Zero-range trimers of two identical ¹⁷⁴Yb bosons and one ⁴⁰K atom

Two identical ¹⁷⁴Yb bosons and one ⁴⁰K atom are at rest in the continuum, with orbital angular momentum L = 0. Units are such that ħ²/2m = 20/87 and 1. The ¹⁷⁴Yb–⁴⁰K pairs alone have zero-range s-wave forces, which act only while the third particle's wave number q is below Λ = 1. The scattering length is a = −30, −200, −1000, ∞, 1000, 200 or 10. Enclose the trimers' energies E = −B.

Bounds and ranges are rounded outwards (lower ends down, upper ends up), with λ rounded up. Percentage excesses and successive ratios come from the printed bounds.

Counting levels. Below the dimer threshold, the number of levels under −B equals the number of eigenvalues above 1 of the Skorniakov–Ter-Martirosian kernel K(q, q′) on 0 < q < Λ (Birman–Schwinger). With k = ħ²/2m, a pair ij and its spectator l have kinetic energy κp² + νq², where κ = kᵢ + kⱼ and ν = kₗ + kᵢkⱼ/κ, and d(q) is the pair's inverse scattering amplitude. Passing a particle k from a pair κ to a pair κ′ contributes w/(π sin φ) times the Legendre function Q₀(z) = artanh(1/z), where sin φ = k/√(κκ′) and w counts the exchanges:
¹⁷⁴Yb–⁴⁰K has κ = 107/87 and ν ≈ 0.4168, so d(q) = √(0.3389q² + (87/107)B) − 1/a;
w = 1 and sin φ ≈ 0.8131 give K ≈ 0.3915 Q₀[((107/87)q² + (107/87)q′² + B)/(2qq′)]/√(d(q) d(q′)).
These decimals are rounded, and everything is calculated from the unrounded κ, ν and sin φ.

Scale invariance. At B = 1/a = 0 and without the cut-off, K multiplies q^(is − 1/2) by 2w sinh(φs)/[s sin 2φ cosh(πs/2)]. At s = 0 and φ ≈ 0.94943 this becomes 2wφ/sin 2φ, which is at most λ = 2.006. It falls to 1 at s₀ ∈ [0.93231, 0.93232], so when every a is infinite there is an Efimov tower, with energy ratios tending to exp(2π/s₀) ≈ 845.0. Since Q₀ is positive and falls as B grows, Schur's test rules out levels below −B if d(q) ≥ λq√(ν/κ) for all q < Λ. Take a = 10, where the threshold is at B ≈ 0.01230. The worst q is Λ, so B ≤ κ(λΛ√(ν/κ) + 1/a)² − νΛ² ≤ 1.56.

Sharper tests. A trace of K² or K⁴ below 1 also excludes levels. For two-sided bounds, K is interpolated at n Gauss points on each of about 6 panels (more at shallower depths). Analyticity bounds the error in the Hilbert–Schmidt norm by a δ ∝ 3⁻ⁿ, and no eigenvalue moves by more. For the lowest level:
test | B ≥ | B ≤ | its excess over the best lower bound | time
Schur's test | – | 1.56 | 3042% | <0.01 s
tr K² < 1 | – | 0.0520 | 4.7% | 0.03 s
tr K⁴ < 1 | – | 0.049703 | 0.11% | 0.03 s
n = 7, δ ≈ 0.076 | 0.034 | 0.063 | 27% | 0.07 s
n = 10, δ ≈ 0.0028 | 0.0492 | 0.0501 | 0.91% | 0.05 s
n = 14, δ ≈ 3.5×10⁻⁵ | 0.049644 | 0.049654 | 0.010% | 0.06 s
n = 19, δ ≈ 1.4×10⁻⁷ | 0.04964905 | 0.04964916 | 0.00022% | 0.07 s
At that level K's largest eigenvalues in size are about 1.000, 0.206, 0.049, 0.013 and 0.004; all but the 1 are slack in the traces. As the depth below threshold shrinks, the three highest eigenvalues rise (uncertified; the trace runs over all, unrounded):
depth | first | second | third | tr K²
4 | 0.0277 | 0.00017 | 1.5×10⁻⁶ | 0.0007682
0.4 | 0.2906 | 0.0203 | 0.00193 | 0.08485
0.04 | 0.9760 | 0.1975 | 0.0462 | 0.9939
0.004 | 1.855 | 0.5549 | 0.1699 | 3.781
0.0004 | 2.768 | 0.8560 | 0.2785 | 8.483
4×10⁻⁶ | 3.626 | 1.050 | 0.3480 | 14.39

The spectrum, with n = 19 (14 for the last column) and up to five levels. Depths are measured from the threshold.
a | threshold B | depths of the levels | any other is shallower than
−30 | 0 | [0.002436, 0.002437] | 4×10⁻¹²
−200 | 0 | [0.008971, 0.008972] | 4×10⁻¹²
−1000 | 0 | [0.01007, 0.01008]; [3.492×10⁻⁶, 3.493×10⁻⁶] | 4×10⁻¹²
∞ | 0 | [0.010352, 0.010353]; [1.2101×10⁻⁵, 1.2102×10⁻⁵]; [1.4320×10⁻⁸, 1.4322×10⁻⁸]; [1.6946×10⁻¹¹, 1.6949×10⁻¹¹] | 4×10⁻¹²
1000 | 1.230×10⁻⁶ | [0.01063, 0.01064]; [2.235×10⁻⁵, 2.236×10⁻⁵]; [2.530×10⁻⁷, 2.531×10⁻⁷] | 1×10⁻¹⁰
200 | 3.075×10⁻⁵ | [0.01176, 0.01177]; [6.294×10⁻⁵, 6.295×10⁻⁵] | 3×10⁻⁹
10 | 0.01230 | [0.03735, 0.03736]; [3.797×10⁻⁵, 3.798×10⁻⁵] | 1×10⁻⁶
At a = ∞ successive ratios lie in [855.3, 855.6], [844.9, 845.2] and [844.8, 845.2], against the limit of about 845.0. At a = −30, −200 and −1000 the trimer is Borromean, as no pair binds.